The terms of spin 1/2 of d⁷ with contact repulsion: a test of Hund's first rule by pair counting

Seven spin-½ fermions occupy the 10 states of one l = 2 shell, without spin–orbit coupling. With n_λ the number of pairs of orbital angular momentum λ,
H = 100 n₀ + 29 n₂ + 29 n₄,
scaled and rounded from a contact repulsion. Bound E, the lowest of the six terms of spin 1/2, and compare it with the term that Hund's rules pick.

Hund's term ⁴F occurs once and contains the determinant with m = 2, …, −2 up and m = 2, 1 down. That has n₀ = 2/5, n₁ = 21/5, n₂ = 2, n₃ = 54/5 and n₄ = 18/5, so E(⁴F) = 202.4. Likewise m = 2, 1, 0, −1 up and m = 2, 1, 0 down is a ²H state with n₀ = 2/5, n₁ = 18/5, n₂ = 2, n₃ = 99/10 and n₄ = 51/10, so E ≤ 245.9.

Minimizing ⟨H⟩ over mean n_λ ≥ 0, under conditions that every state obeys, bounds E from below. Of the 21 pairs, spin 1/2 makes Y = n₁ + n₃ = S(S + 1)/2 + 3·7·5/8 = 27/2 triplets. So E ≥ 217.5, at n₁ = 27/2 and n₂ = 15/2. The squares of the charge and spin multipoles of rank k ≤ 4 can't be negative: G_k = 7 + 2 Σ R_k n_λ ≥ 0 and G′_k = 21 + 2 (Σ_(λ odd) − 3 Σ_(λ even)) R_k n_λ ≥ 0, with the 6j symbol R_k = 5(−1)^λ{2 2 λ; 2 2 k}. The three holes form pairs too. In a channel of w = 2λ + 1 (singlet) or 3(2λ + 1) (triplet) states, reordering the operators counts h_λ = n_λ + w(1 − 2·7/10) ≥ 0 of them, so n₀ ≥ 2/5, n₁ ≥ 18/5, n₂ ≥ 2, n₃ ≥ 42/5 and n₄ ≥ 18/5. With v particles unpaired (the seniority), the quasi-spin Casimir gives n₀ = (7 − v)(5 − v)/20. The levels divide into 1 with v = 1 and 5 with v = 3, so n₀ ≤ 6/5.

Each step imposes the violated condition that raises the bound most. Only the closest runners-up are named.
1. Imposing n₀ ≥ 2/5 gives E ≥ 245.9, at n₀ = 2/5, n₁ = 27/2 and n₂ = 71/10. In its place, n₃ ≥ 42/5 would give no gain, n₄ ≥ 18/5 would give no gain and G₁ (which was −23) would give no gain.
2. Imposing n₃ ≥ 42/5 gains nothing, but moves the minimum to n₀ = 2/5, n₁ = 51/10, n₂ = 71/10 and n₃ = 42/5.
3. Imposing n₄ ≥ 18/5 gains nothing, but moves the minimum to n₀ = 2/5, n₁ = 51/10, n₂ = 7/2, n₃ = 42/5 and n₄ = 18/5.
4. G₁ = 7 − (6 n₀ + 5 n₁ + 3 n₂ − 4 n₄)/3 is −1 there. Imposing G₁ ≥ 0 gains nothing, but moves the minimum to n₀ = 2/5, n₁ = 9/2, n₂ = 7/2, n₃ = 9 and n₄ = 18/5.
Now all 14 hold. The linear program's multipliers give a certificate, in which no term after the first is negative in this sector. Using Σ n_λ = 21,
H = 245.9 + 71 h₀ − 29 (Y − 27/2) ≥ 245.9.

The best S = 1/2 vector in 8 determinants, with n_λ ≈ 0.40, 4.32, 2.42, 9.18, 4.68, gives E ≤ 245.9, so the linear program (1 ms) is sharp up to rounding. The sum rules alone missed by 65% of 43.5, that vector's distance to ⁴F.
So 43.5 ≤ E − E(⁴F) ≤ 43.5. The terms of spin 1/2 obey Hund's first rule, as the sum rules already show.

Lower and upper bounds on the lowest term of each spin, measured from ⁴F:
S | how many | linear program | at most
3/2 | 2 | 0.0 | 0.0
1/2 | 6 | 43.5 | 43.5
The ground state has S = 3/2, and a change of spin costs at least 43.5.